Thermal correlation of the spin-½ XY antiferromagnet in a field on the quartz net at T = 6

The infinite quartz net has sites A, B and C in each cell (x,y,z). The bonds are A–B, A–B(−1,0,0), A–C(−1,0,−1), A–C(0,−1,−1), B–C, B–C(0,−1,0) and their translates, where a bare letter means cell 0. Each site has Pauli matrices X, Y, Z, and H is the sum of XᵢXⱼ + YᵢYⱼ over bonds and −3 Zᵢ over sites. Bound ⟨X₁X₂⟩, where spin 1 is on A and spin 2 is on B, in any equilibrium state at temperature T = 6 that has all of H's symmetries.

Bounds are rounded outwards (lower ones down, upper ones up), unless marked "about". Gaps come from the printed numbers.

In equilibrium no local operator a can lower the free energy, which gives the energy–entropy balance ⟨a†[H,a]⟩/T ≥ ⟨a†a⟩ ln(⟨a†a⟩/⟨aa†⟩). The right side is convex, and so at least its tangent (1 + t)⟨a†a⟩ − c⟨aa†⟩ whenever c ≥ eᵗ.

Number the nearby sites 3 = B(−1,0,0), 4 = C(−1,0,−1), 5 = C(0,−1,−1), 6 = A(1,0,0), 7 = C, 8 = C(0,−1,0). Then [H, X₁] = −2iZ₁Y₂ − 2iZ₁Y₃ − 2iZ₁Y₄ − 2iZ₁Y₅ − 6iY₁ and [H, Z₁] = −2iY₁X₂ + 2iX₁Y₂ − 2iY₁X₃ + 2iX₁Y₃ − 2iY₁X₄ + 2iX₁Y₄ − 2iY₁X₅ + 2iX₁Y₅, and so on. Symmetry, with complex conjugation, reduces the averages needed below to m₁ = ⟨X₁X₂⟩, m₂ = ⟨Z₁Z₂⟩, m₃ = ⟨X₂X₃⟩, m₄ = ⟨X₂X₄⟩ and m₅ = ⟨X₂X₅⟩. Each inequality is scaled to whole numbers.

For a lower bound:
a = X₁X₂ + Y₁Y₂ − Z₁Z₂ has ⟨a†a⟩ = 3 + 4m₁ − 2m₂, ⟨aa†⟩ = 3 + 4m₁ − 2m₂ and ⟨a†[H,a]⟩ = −48m₁ − 16m₃ − 16m₄ − 16m₅, and with t = 0, c = 1 gives −3m₁ − m₃ − m₄ − m₅ ≥ 0.
a = X₂ − X₁Z₂ − iY₁ + iZ₁Y₂ has ⟨a†a⟩ = 4 − 4m₂, ⟨aa†⟩ = 4 + 4m₂ and ⟨a†[H,a]⟩ = −16m₁, and with t = 1/4, c = 9/7 gives 3 − 56m₁ + 213m₂ ≥ 0.
a = Z₂ − iX₁Y₂ + iY₁X₂ − Z₁ has ⟨a†a⟩ = 4 − 8m₁ − 4m₂, ⟨aa†⟩ = 4 + 8m₁ − 4m₂ and ⟨a†[H,a]⟩ = 16 − 80m₁ − 16m₂ + 16m₃ + 16m₄ + 16m₅, and with t = 3/2, c = 9/2 gives 4 + 16m₁ − 4m₂ + m₃ + m₄ + m₅ ≥ 0.
Added with weights 52, 1, 52, these make 211 + 620m₁ + 5m₂ ≥ 0. As no m exceeds 1 in size, m₁ ≥ −54/155, about −0.348.

For an upper bound:
a = Z₂ has ⟨a†a⟩ = 1, ⟨aa†⟩ = 1 and ⟨a†[H,a]⟩ = −16m₁, and with t = 0, c = 1 gives −m₁ ≥ 0.
So m₁ ≤ 0.

Imposing this for every a on k connected sites, at 12 equally spaced t up to ±1.375, with stationarity and positive density matrices on k + 1 sites, is a semidefinite program. Gaps are relative to the size of the last interval's midpoint, −0.167.
k | shapes of k sites | unknown averages | m₁ ≥ | m₁ ≤ | gap | time
1 | 1 | 3 | −1.000 | 0.003 | 601% | 0.06 s
2 | 1 | 18 | −0.335 | −0.062 | 163% | 0.2 s
3 | 3 | 141 | −0.254 | −0.079 | 105% | 4 s

At k = 3, the range is [−0.641, 0.641] without the balance inequalities, [−0.465, −0.060] with only the negative t, [−0.256, −0.067] with only the positive t, and [−0.267, −0.075] with four t up to ±1.125. Leaving out stationarity changes neither end by as much as 0.001. At other temperatures, with the t spaced to suit, it is [−0.048, −0.035] at T = 24, [−0.110, −0.059] at T = 12, [−0.452, −0.073] at T = 3 and [−0.565, −0.037] at T = 3/2.